Is there a gap in a qubit chain with the moves 001 ↔ 010 and 101 ↔ 110?

Each site of an infinite chain has the states |0⟩, |1⟩, and H = Σhᵢ, where hᵢ acts on 3 consecutive sites as P₁ + P₂ + 2P₃, with orthogonal projectors on
P₁: |001⟩ + |010⟩
P₂: |101⟩ − 2|110⟩
P₃: |111⟩
Bound Δ, the infimum of the positive spectrum over all finite defects and domain walls between zero-energy states.

Lower bounds on the levels εₘ are rounded down.

The moves conserve the count N(1). Up to period 3, the repeating pattern on which no term acts is 0.

On 4 sites, h₁+h₂ splits the strings on which it acts into connected classes:
0001 0010 0100: [[1,1,0], [1,2,1], [0,1,1]]/2, eigenvalues 0, 1/2, 3/2
0011 0101 0110 (and 1 more with this spectrum): [[5,5,0], [5,7,−4], [0,−4,8]]/10, characteristic polynomial x(10x² − 20x + 9), eigenvalues 0, (10 − √10)/10, (10 + √10)/10
0111: 2
1011 1101 1110: [[1,−2,0], [−2,5,−2], [0,−2,14]]/5, characteristic polynomial 25x³ − 100x² + 81x − 2, eigenvalues 0.0255, 1.09, 2.89
1111: 4

On 5 sites, h₁+h₂+h₃ has these lowest classes:
00001 00010 00100 01000: [[1,1,0,0], [1,2,1,0], [0,1,2,1], [0,0,1,1]]/2, characteristic polynomial x(x − 1)(2x² − 4x + 1), eigenvalues 0, (2 − √2)/2, 1, (2 + √2)/2
00011 00101 00110 01001 01010 01100: [[5,5,0,0,0,0], [5,12,−4,5,0,0], [0,−4,13,0,5,0], [0,5,0,10,5,0], [0,0,5,5,12,−4], [0,0,0,0,−4,8]]/10, characteristic polynomial 400x⁶ − 2400x⁵ + 5380x⁴ − 5600x³ + 2757x² − 570x + 36, eigenvalues 0.110, 0.301, 0.774, 0.939, …
00111 01011 01101 01110: [[25,5,0,0], [5,7,−4,0], [0,−4,10,−4], [0,0,−4,28]]/10, characteristic polynomial 50x⁴ − 350x³ + 807x² − 665x + 142, eigenvalues 0.324, 1.15, 2.63, 2.89
10001 10010 10100 11000: [[5,5,0,0], [5,10,5,0], [0,5,7,−4], [0,0,−4,8]]/10, characteristic polynomial x(x − 1)(20x² − 40x + 13), eigenvalues 0, (10 − √35)/10, 1, (10 + √35)/10
10011 10101 10110 11001 11010 11100: [[5,5,0,0,0,0], [5,9,−4,−4,0,0], [0,−4,10,0,−4,0], [0,−4,0,13,5,0], [0,0,−4,5,15,−4], [0,0,0,0,−4,28]]/10, characteristic polynomial 1250x⁶ − 10000x⁵ + 29925x⁴ − 41800x³ + 27378x² − 7145x + 290, eigenvalues 0.0492, 0.623, 0.807, 1.66, …

Lower bounds. Let εₘ be the least nonzero level of m consecutive terms with open ends. Terms more than 2 apart commute, so their products are ≥ 0, and ‖h‖ ≤ 2. Squaring the block and adding its translates, as Knabe did, then gives Δ ≥ (mεₘ − 2² × 2)/(m − 2), which no length below makes positive. A semidefinite program also looks for a γ for which H² − γH splits into positive m-term pieces and positive distant products, so Δ ≥ γ.
m | largest matrix | εₘ ≥ | in the class of | unknowns in the program | γ | seconds
3 | 6 | 0.0491 | 10011 | 17 | fails (≈ −0.64) | 0.02
4 | 10 | 0.1143 | 100011 | 76 | none | 0.03
5 | 20 | 0.1112 | 0000011 | 272 | none | 0.06
6 | 35 | 0.0980 | 00000011 | – | not run | 0.02
7 | 70 | 0.0761 | 000000001 | – | not run | 0.03
8 | 126 | 0.0603 | 0000000001 | – | not run | 0.08
9 | 252 | 0.0489 | 00000000001 | – | not run | 0.2

Upper bounds. H maps a finite defect in such patterns only to other shapes and positions of it, and any positive level among these is at least Δ (z is the Bloch phase per step, tried at ±1). A search of hundreds of defects for low levels gave this example:
- …000 1 000… only hops, in steps of 1. On it 2H = 2 + z + z⁻¹. Its rank is 0 at z = −1 but 1 at z = 1. So a band rises continuously from zero, as about 0.50 times the squared change in wave number.

Hence Δ = 0, and no block of any length could give a positive bound.